Quenched free energy of a disordered Widom–Rowlinson chain

Two species share an infinite chain, one particle to a site, and unlike ones may not be neighbours. A step adds a site, with weight u or v for a particle of the first or second species, or w if it is empty. Steps are independently of type A with (v, w) = (5, 1) or B with (v, w) = (1, 5), equally likely, and u = 1 throughout. Bound γ = lim ⟨ln Z⟩/N = −βf per step.

Bounds are rounded outwards (lower ones down, upper ones up), as are the least and greatest ratios below. Gaps come from the printed numbers.

The state is the last site: empty, first or second species. From the old state (row) to the new (column), the transfer matrices are A = [1 1 5; 1 1 0; 1 0 5] and B = [5 1 1; 5 1 0; 5 0 1].

By Jensen, averaging Z itself bounds γ from above: (1/2)A + (1/2)B = [3 1 3; 3 1 0; 3 0 3] has the characteristic polynomial λ³ − 7λ² + 3λ + 9 and top eigenvalue 6.29654, so γ ≤ 1.8401. Multiplying each type's matrix by some c > 0 only adds ⟨ln c⟩ to γ, but can improve this annealed bound (Morita). Annealing shifts the types' frequencies to 0.470 and 0.530, and c = (9, 8) counters that. It gives [49 17 53; 49 17 0; 49 0 53]/2, with eigenvalue 53.3370, and subtracting (1/2) ln 9 + (1/2) ln 8 leaves γ ≤ 1.8383. Such weights on runs of 2, 3 and 4 steps give 1.83830, 1.8381809 and 1.8381792. From below, ln Z is convex in the entries' logarithms, so each entry may be replaced by its geometric mean: [2.23607 1 2.23607; 2.23607 1 0; 2.23607 0 2.23607] has eigenvalue 4.7868, and γ ≥ 1.5658.

End the product of matrices with the column e = (1, 1, 1), which doesn't change γ. A step M after the k steps W multiplies Z by a weighted mean of the ratios of WMe's components to We's, whatever came earlier. So the mean logarithms of the least and greatest ratio bound γ.
k = 0: Ae = (7, 2, 6): 2 to 7; Be = (7, 6, 6): 6 to 7. So (1/2) ln 2 + (1/2) ln 6 ≤ γ ≤ ln 7, or 1.242 ≤ γ ≤ 1.946.
k = 1: AAe = (39, 9, 37): 9/2 to 37/6; ABe = (43, 13, 37): 43/7 to 13/2; BAe = (43, 37, 41): 43/7 to 41/6; BBe = (47, 41, 41): 47/7 to 41/6. So (1/4) ln(9/2) + (1/2) ln(43/7) + (1/4) ln(47/7) ≤ γ ≤ (1/4) ln(37/6) + (1/4) ln(13/2) + (1/2) ln(41/6), or 1.759 ≤ γ ≤ 1.884.
k = 2: AAAe = (233, 48, 224): 16/3 to 224/37; AABe = (241, 56, 228): 228/37 to 56/9; ABAe = (285, 80, 248): 80/13 to 248/37; ABBe = (293, 88, 252): 88/13 to 293/43; BAAe = (241, 204, 232): 204/37 to 232/41; BABe = (265, 228, 252): 252/41 to 265/43; BBAe = (293, 252, 256): 252/41 to 256/41; BBBe = (317, 276, 276): 276/41 to 317/47. So 1.808 ≤ γ ≤ 1.843.
k = 3: AAAAe = (1401, 281, 1353): 281/48 to 6.041; AAABe = (1437, 297, 1381): 6.165 to 99/16; AABAe = (1605, 365, 1525): 365/56 to 6.689; AABBe = (1641, 381, 1553): 381/56 to 6.812; ABAAe = (1605, 445, 1401): 89/16 to 5.650; ABABe = (1753, 493, 1525): 6.149 to 493/80; ABBAe = (1825, 545, 1573): 545/88 to 6.243; ABBBe = (1973, 593, 1697): 6.733 to 593/88; BAAAe = (1437, 1213, 1389): 5.946 to 5.988; BAABe = (1489, 1261, 1433): 6.176 to 6.182; BABAe = (1753, 1505, 1673): 6.600 to 239/36; BABBe = (1805, 1553, 1717): 361/53 to 6.814; BBAAe = (1641, 1409, 1437): 5.591 to 5.614; BBABe = (1805, 1553, 1577): 6.160 to 6.163; BBBAe = (1973, 1717, 1721): 6.221 to 6.236; BBBBe = (2137, 1861, 1861): 6.741 to 6.743. The unrounded ratios give 1.8328 ≤ γ ≤ 1.8397.

Gaps are relative to the plain annealed bound's excess over the last row's midpoint, 0.0019.
k | sequences | γ ≥ | γ ≤ | gap | time
3 | 16 | 1.8328 | 1.8397 | 363% | <0.01 s
4 | 32 | 1.8369 | 1.8385 | 84% | <0.01 s
5 | 64 | 1.83791 | 1.83825 | 18% | <0.01 s
6 | 128 | 1.838121 | 1.838192 | 3.7% | <0.01 s
7 | 256 | 1.838166 | 1.838182 | 0.84% | <0.01 s
8 | 512 | 1.8381763 | 1.8381796 | 0.17% | <0.01 s
10 | 2,048 | 1.83817886 | 1.83817902 | 0.0084% | 0.01 s

The periodic chain AB = [35 2 6; 10 2 1; 30 1 6] grows at 1.8541 per step, above γ. Long pure stretches, with eigenvalues 6.0340 and 3 + √14, give 1.8529, above γ.